A relativistic kinetic energy with a linear-plus-quartic potential on the line

(a) A particle on the line has H = √(p² + M²) + V with M = 0 and V = x⁴ + |x|/4 (ħ = c = 1). Enclose its lowest energy E₀.
(b) As in (a), with V = x⁴ + |x|/2.
(c) As in (a), with V = x⁴ + |x|.

Bounds are rounded outwards (lower ones down, upper ones up). Gaps and percentages come from the rounded numbers as printed.

(a) As e^(−t|p|) preserves positivity, Barta's |p| ≥ (|p|φ)/φ holds for φ > 0. On the Poisson kernel b(b² + x²)^(−1), |p| acts as −∂/∂b. Take x > 0, since all terms are even.

φ = (1 + x²)^(−1) gives |p| ≥ (1 − x²)/(1 + x²). With U = V + (1 − x²)/(1 + x²),
  (x² + 1)(U − 18/25) = x⁶ + x⁴ + x³/4 − 43x²/25 + x/4 + 7/25 = (x − 2/3)²(x⁴ + 2007x³/1600 + 207x²/100 + 981x/400 + 63/100) + 379x⁵/4800 + 569x⁴/3600 ≥ 0
so E₀ ≥ 18/25 = 0.72.

Upper bound. The state ψ = e^(−a²x²/2) has ⟨H⟩ = a/√π + 3/(4a⁴) + 1/(4√π·a). That is least near a = 1.43, and a = 3/2 gives E₀ ≤ 3/(2√π) + 4/27 + 1/(6√π) = 4/27 + 5/(3√π) < 1.089.

So 0.720 ≤ E₀ ≤ 1.089, a gap of 34% of the height above M + min V (1.08). Numerically (uncertified) E₀ ≈ 1.0815. On the same scale the lower bound misses it by 33%, and the upper by 0.69%.

(b) φ = (1 + x²)^(−1) gives |p| ≥ (1 − x²)/(1 + x²). With U = V + (1 − x²)/(1 + x²),
  (x² + 1)(U − 22/25) = x⁶ + x⁴ + x³/2 − 47x²/25 + x/2 + 3/25 = (x − 3/5)²(x⁴ + 6x³/5 + 52x²/25 + 5x/2 + 1/3) + 8x³/125 + 71x²/1875 ≥ 0
so E₀ ≥ 22/25 = 0.88.

Upper bound. The state ψ = e^(−a²x²/2) has ⟨H⟩ = a/√π + 3/(4a⁴) + 1/(2√π·a). That is least near a = 1.47, and a = 3/2 gives E₀ ≤ 3/(2√π) + 4/27 + 1/(3√π) = 4/27 + 11/(6√π) < 1.183.

So 0.880 ≤ E₀ ≤ 1.183, a gap of 26% of the height above M + min V (1.18). Numerically (uncertified) E₀ ≈ 1.1805. On the same scale the lower bound misses it by 25%, and the upper by 0.21%.

(c) φ = (289/400 + x²)^(−1) gives |p| ≥ (17/20 − 20x²/17)/(289/400 + x²). With U = V + (17/20 − 20x²/17)/(289/400 + x²),
  (400x² + 289)(U − 11/10) = 400x⁶ + 289x⁴ + 400x³ − 15480x²/17 + 289x + 221/10 = (x − 3/5)²(400x⁴ + 480x³ + 22375x²/34 + 27200x/27 + 1105/18) + 2139x⁴/34 + 21799x³/2295 ≥ 0
so E₀ ≥ 11/10 = 1.1.

Upper bound. The state ψ = e^(−a²x²/2) has ⟨H⟩ = a/√π + 3/(4a⁴) + 1/(√π·a). That is least near a = 1.55, and a = 3/2 gives E₀ ≤ 3/(2√π) + 4/27 + 2/(3√π) = 4/27 + 13/(6√π) < 1.371.

So 1.100 ≤ E₀ ≤ 1.371, a gap of 20% of the height above M + min V (1.37). Numerically (uncertified) E₀ ≈ 1.3676. On the same scale the lower bound misses it by 20%, and the upper by 0.25%.